Consistent marginals for a spin-½ chain of period two with XXZ, XZ, YY and Z terms

Each cell n ∈ ℤ has two spins ½, with Pauli matrices (Xₙ, Yₙ, Zₙ) and (X′ₙ, Y′ₙ, Z′ₙ), and

H = Σₙ [−XₙX′ₙZₙ₊₁ − 1.5 (XₙZ′ₙ + YₙY′ₙ) − 0.75 Zₙ].

Bound the ground-state energy per cell, e, by requiring a cluster's density matrix to look translation invariant.

Gaps and percentages come from the printed, rounded numbers, unless stated otherwise.

On the consecutive sites 1, 1′, 2, 2′ (written 1…2′), sharing each term equally among its copies gives

K = −X₁X′₁Z₂ − (3/4) (X₁Z′₁ + X₂Z′₂ + Y₁Y′₁ + Y₂Y′₂) − (3/8) (Z₁ + Z₂),

whose translates add up to H. The lowest of the 16 levels of K is −3.3191. The lowest is a root of 16λ⁴ − 149λ² + 117λ + 88. So e ≥ −3.3191 (bounds are verified and rounded outwards). Averaged over translations, the true state has the same reduced density matrix (marginal) on sites 1, 1′ and on 2, 2′, and minimizing ⟨K⟩ under that condition raises the bound to −3.2123. To see what matters, each row below requires one more operator to have the same mean on all its copies in the cluster. Each was picked for its gain and simplicity, from up to 13 tried at that step.

operator | copies' means in the previous optimal density matrix | e ≥ | part of the full gain so far | lost if only this row is dropped (from unrounded values)
ZₙX′ₙ | 0.88, 1.00 | −3.2738 | 42% | 43%
YₙY′ₙ | 0.97, 0.87 | −3.2487 | 66% | 53%
X′ₙ | 0.35, 0.19 | −3.2161 | 96% | 31%
XₙZ′ₙ | 0.921, 0.887 | −3.2129 | 99% | 3%

The multipliers of these conditions add terms that cancel between translates. Rounded, they give the certificate

K′ = −X₁X′₁Z₂ − 0.5 X₁Z′₁ − X₂Z′₂ + 0.4 Y₁Y′₁ − 1.9 Y₂Y′₂ − 0.375 Z₁ − 0.375 Z₂ − Z₁X′₁ + Z₂X′₂ + 0.3 X′₁ − 0.3 X′₂.

The lowest of the 16 levels of K′ is −3.21984. So e ≥ −3.2199. The last row's −3.2129 uses the multipliers before rounding, and the full −3.2123 uses all the conditions, in separate certificates.

Matrix-product states of bond dimension χ give e ≤ −3.2056 (χ = 2) and −3.206903 (χ = 4 to 32). The best product state found has −1.746844, so the correlation energy is about 1.460059. The table's three lower bounds impose no condition, equal means for the terms of H, and equal marginals. The gap from the third to −3.206903 is given relative to the correlation energy.

best cluster tried of each length | states | no condition | terms of H | marginals | gap | time
1, 1′, 2 | 8 | −3.699 | −3.387 | −3.387 | 12% | 0.4 s
1…2′ | 16 | −3.3191 | −3.259 | −3.2123 | 0.37% | 0.02 s
1…3 | 32 | −3.494 | −3.233 | −3.206989 | 0.0059% | 0.02 s
1…3′ | 64 | −3.262 | −3.219 | −3.206906 | 0.00021% | 0.06 s

Hence −3.206906 ≤ e ≤ −3.206903. The lower bound comes from the marginals on sites 1…3′, by a separate certificate that is not printed. On sites 1…3′, operators outside H close 99.98% of the gap left at −3.219.

uncertified mean | optimum on 4 spins | on 6 | trial state
XₙX′ₙZₙ₊₁ | 0.241 | 0.221 | 0.221
XₙZ′ₙ | 0.910 | 0.915 | 0.915
YₙY′ₙ | 0.941 | 0.946 | 0.946
Zₙ | 0.260 | 0.260 | 0.260
ZₙX′ₙ | 0.964 | 0.969 | 0.969
X′ₙ | 0.259 | 0.258 | 0.258

The optimum has entropy under 0.01 bits on sites 1…2′ but 0.18 on 1, 1′, a drop that no translation-invariant state can have. On 1…3′ the drop is 0.0053 bits.

With coefficient g on O = Zₙ, equal marginals within sites 1…3′ and freshly optimized trial states with χ ≤ 16 give:

g | e ≥ | e ≤ | product state | gap | ⟨O⟩ at the optimum | in the trial state
−0.375 | −3.132624 | −3.132622 | −1.574170 | 0.00013% | 0.134 | 0.134
−0.75 | −3.206906 | −3.206903 | −1.746844 | 0.00021% | 0.260 | 0.260
−1.125 | −3.325658 | −3.325653 | −1.973677 | 0.00037% | 0.371 | 0.371
−1.5 | −3.482944 | −3.482936 | −2.235154 | 0.00064% | 0.465 | 0.465
−2.25 | −3.889210 | −3.889193 | −2.823730 | 0.0016% | 0.609 | 0.609